Casimir bounds for Cu₆Ni₃ as a polyhedron of 10 triangles and 2 quadrilaterals

Sites 1, 4, 8 are Ni²⁺ (s = 1); sites 2, 3, 5, 6, 7, 9 are Cu²⁺ (s = 1/2). H = Σ J Sᵢ·Sⱼ over 19 bonds (model values, cm⁻¹):
J = 60 on 2–3, 2–7, 3–9, 5–6, 5–9, 6–7
J = 40 on 1–2, 1–3, 1–7, 1–9, 2–4, 3–4, 4–5, 4–6, 5–8, 6–8, 7–8, 8–9
J = 30 on 7–9
Bound E₀, the lowest of its 1728 energies, by splitting H into solvable pieces.

Bounds are rounded outwards (lower ones down, upper ones up). Gaps, the slack and its shares come from the printed numbers.

If H is a sum of pieces, E₀ is at least the sum of their lowest eigenvalues. S(A) sums the spins on the sites A, so S(A)² = Σ s(s+1) + 2Σ Sᵢ·Sⱼ. Two such spins of sizes a and b, coupled to c (written a ⊗ b → c), have S(A)·S(B) = [c(c+1) − a(a+1) − b(b+1)]/2. Images are under the 4 symmetries generated by (2 3)(5 6)(7 9) and (1 8)(2 5)(3 6)(7 9).

Minimizing each bond, E₀ ≥ −12×40×(1/2)×(1 + 1) − 6×60×(1/2)×(1/2 + 1) − 30×(1/2)×(1/2 + 1) = −772.5. That would need S₇·S(1,2,6,8,9) = −2×1 − 3×0.75 = −4.25, below its minimum −2.25.

A star is a site with some of its neighbours. A linear program shares the couplings among stars:
  30 S₂·S(1,3,4,7) ≥ −30×(1/2)×(3 + 1) = −60; likewise S₃·S(1,2,4,9), S₅·S(4,6,8,9) and S₆·S(4,5,7,8)
  7.5 S₇·S(1,2,8,9) ≥ −7.5×(1/2)×(3 + 1) = −15; likewise S₇·S(1,6,8,9), S₉·S(1,3,7,8) and S₉·S(1,5,7,8)
  10 S₂·S(1,4,7) ≥ −10×(1/2)×(5/2 + 1) = −17.5; likewise S₃·S(1,4,9), S₅·S(4,8,9) and S₆·S(4,7,8)
  12.5 S₇·S(1,2,8) ≥ −12.5×(1/2)×(5/2 + 1) = −21.875; likewise S₇·S(1,6,8), S₉·S(1,3,8) and S₉·S(1,5,8)
Pairs in several pieces get their full J: 30 + 10 = 40 on 1–2, 2–4; 2×12.5 + 2×7.5 = 40 on 1–7; 2×30 = 60 on 2–3; 30 + 12.5 + 10 + 7.5 = 60 on 2–7; 4×7.5 = 30 on 7–9 (and pairs equivalent by symmetry). So E₀ ≥ −4×60 − 4×15 − 4×17.5 − 4×21.875 = −457.5. Triangles such as S(1,2,3)² gain nothing. Bicliques such as S(2,9)·S(1,3,7) gain nothing.

S(A)², S(B)² and S(A)·S(B) commute, so mixed pieces are solvable too, bonded or not:
  20.5 S₇·S(1,2,6,8,9) + 2 S(1,2,6,8,9)² is least at 1/2 ⊗ 5/2 → 2: 20.5×(−1.75) + 2×8.75 = −18.375 [2 images]
  25 S₂·S(1,3,4,7) + 2.75 S(1,3,4,7)² is least at 1/2 ⊗ 2 → 3/2: 25×(−1.5) + 2.75×6 = −21 [4 images]
  −7.5 S₇·S(3,4,5,9) + 1.25 S(3,4,5,9)² is least at 1/2 ⊗ 3/2 → 2: −7.5×0.75 + 1.25×3.75 = −0.9375 [2 images]
  −8 S₁·S(4,5,6) + 2.75 S(4,5,6)² is least at 1 ⊗ 1 → 2: −8×1 + 2.75×2 = −2.5 [2 images]
  1.5 S(1,4)·S(2,3) + 2.25 S(2,3)² is least at 2 ⊗ 1 → 1: 1.5×(−3) + 2.25×2 = 0 [2 images]
  4 S(1,8)·S(2,7) − S(1,8)² + 6 S(2,7)² is least at 2 ⊗ 1 → 1: 4×(−3) − 6 + 6×2 = −6 [4 images]
  −3 S₄·S(1,7,9) + S(1,7,9)² is least at 1 ⊗ 1 → 2: −3×1 + 2 = −1 [2 images]
  −6.5 S₂·S₆ ≥ −6.5×(1/2)×(1/2) = −1.625; likewise S₃·S₅
  −2 S₂·S₉ ≥ −2×(1/2)×(1/2) = −0.5; likewise S₃·S₇, S₅·S₇ and S₆·S₉
Pairs in several pieces get their full J: 25 + 5.5 + 2×4 + 1.5 = 40 on 1–2; 2×5.5 − 3 − 8 = 0 on 1–4; 2×4 − 8 = 0 on 1–5; 20.5 + 5.5 + 3×4 + 2 = 40 on 1–7; 2×4 − 4×2 = 0 on 1–8; 2×25 + 5.5 + 4.5 = 60 on 2–3; 25 + 2×5.5 + 2.5 + 1.5 = 40 on 2–4; 4 + 2.5 − 6.5 = 0 on 2–6; 25 + 20.5 + 12 + 2.5 = 60 on 2–7; 5.5 + 4 − 2 − 7.5 = 0 on 2–9; 2×5.5 + 2.5 − 2×3 − 7.5 = 0 on 4–7; 2×20.5 + 2×2 − 2×7.5 = 30 on 7–9 (and pairs equivalent by symmetry). Subtract the squares' s(s+1) terms, 113.5×0.75 + 32×2 = 149.125. So E₀ ≥ −2×18.375 − 4×21 − 2×0.9375 − 2×2.5 − 4×6 − 2×1 − 2×1.625 − 4×0.5 − 149.125 = −308.

Any state's mean energy bounds E₀ from above. A collinear state with 2, 3, 5, 6, 7, 9 down frustrates 2–3, 2–7, 3–9, 5–6, 5–9, 6–7, 7–9 and gives −12×20 + 7.5 + 6×15 = −142.5. In a coupled state Sᵢ acts as gᵢS(A) (projection theorem), with g = 1 at first. Joining A to B adds the energy K times the product S(A)·S(B), where K = Σ J gᵢgⱼ over the bonds between them:
  Align S(1,8) to 2: g = 1/2.
  Align S(2,3,5,6) to 2: g = 1/4, inner bonds 2×60×0.25 = 30.
  Align S(7,9) to 1: g = 1/2, inner bonds 30×0.25 = 7.5.
  S(2,3,5,6) with S₄, 2 ⊗ 1 → 1: product (2 − 6 − 2)/2 = −3, K = 4×40×(1/4) = 40, energy −120; g scales by (6 − 3)/2 = 3/2 and −1/2.
  S(1,8) with S(2…6), 2 ⊗ 1 → 1: product (2 − 6 − 2)/2 = −3, K = 4×40×(3/8)×(1/2) = 30, energy −90; g scales by (6 − 3)/2 = 3/2 and −1/2.
  S(1…6,8) with S(7,9), 1 ⊗ 1 → 0: product (0 − 2 − 2)/2 = −2, K = 4×40×(1/2)×(3/4) + 4×60×(−3/16)×(1/2) = 37.5, energy −75.
So E₀ ≤ 30 + 7.5 − 120 − 90 − 75 = −247.5, with S = 0.

method | certified E₀ | relative gap to −271.43
19 bonds | ≥ −772.50 | 185%
+ 129 stars | ≥ −457.50 | 69%
+ 10 triangles | ≥ −457.50 | 69%
+ 19 bicliques | ≥ −457.50 | 69%
24 pieces as above | ≥ −308.00 | 13%
best mixed pieces found (0.2 s) | ≥ −298.95 | 10%
SDP, ⟨O†O⟩ ≥ 0 for O linear in the spins (13 moments, <0.1 s) | ≥ −443.21 | 63%
SDP, O quadratic (149 moments, 0.3 s) | ≥ −284.36 | 4.8%
collinear | ≤ −142.50 | 48%
coupled | ≤ −247.50 | 8.8%
diagonalization (blocks ≤ 105, <0.1 s) | −271.44 to −271.43 | 0

Uncertified ⟨Sᵢ·Sⱼ⟩, averaged over images, in the ground state (coupled state in brackets): −0.516 (−0.563) on 1–2, −0.410 (−0.750) on 1–7, −0.048 (0.250) on 2–3, −0.507 (−0.750) on 2–4, −0.132 (0.188) on 2–7, −0.161 (0.250) on 7–9. The last split's slack, −271.43 + 308 = 36.57, divides among its pieces by how far their means in that state (from unrounded correlations) exceed their minima:
piece | mean | minimum | share with images
25 S₂·S(1,3,4,7) + 2.75 S(1,3,4,7)² | −18.33 | −21 | 29%
4 S(1,8)·S(2,7) − S(1,8)² + 6 S(2,7)² | −4.18 | −6 | 20%
−8 S₁·S(4,5,6) + 2.75 S(4,5,6)² | 0.8 | −2.5 | 18%
−7.5 S₇·S(3,4,5,9) + 1.25 S(3,4,5,9)² | 1.6 | −0.9375 | 14%
20.5 S₇·S(1,2,6,8,9) + 2 S(1,2,6,8,9)² | −16.74 | −18.375 | 9%
−3 S₄·S(1,7,9) + S(1,7,9)² | 0.1 | −1 | 6%
−6.5 S₂·S₆ | −1.23 | −1.625 | 2%
−2 S₂·S₉ | −0.38 | −0.5 | 1%
1.5 S(1,4)·S(2,3) + 2.25 S(2,3)² | 0.09 | 0 | <0.5%
Rounding makes the shares total 99%.

Diagonalization finds S = 1 for the ground state, not the coupled state's 0. It puts other total spins, led by 0, above −263.01, so at least 8.42 cm⁻¹ higher.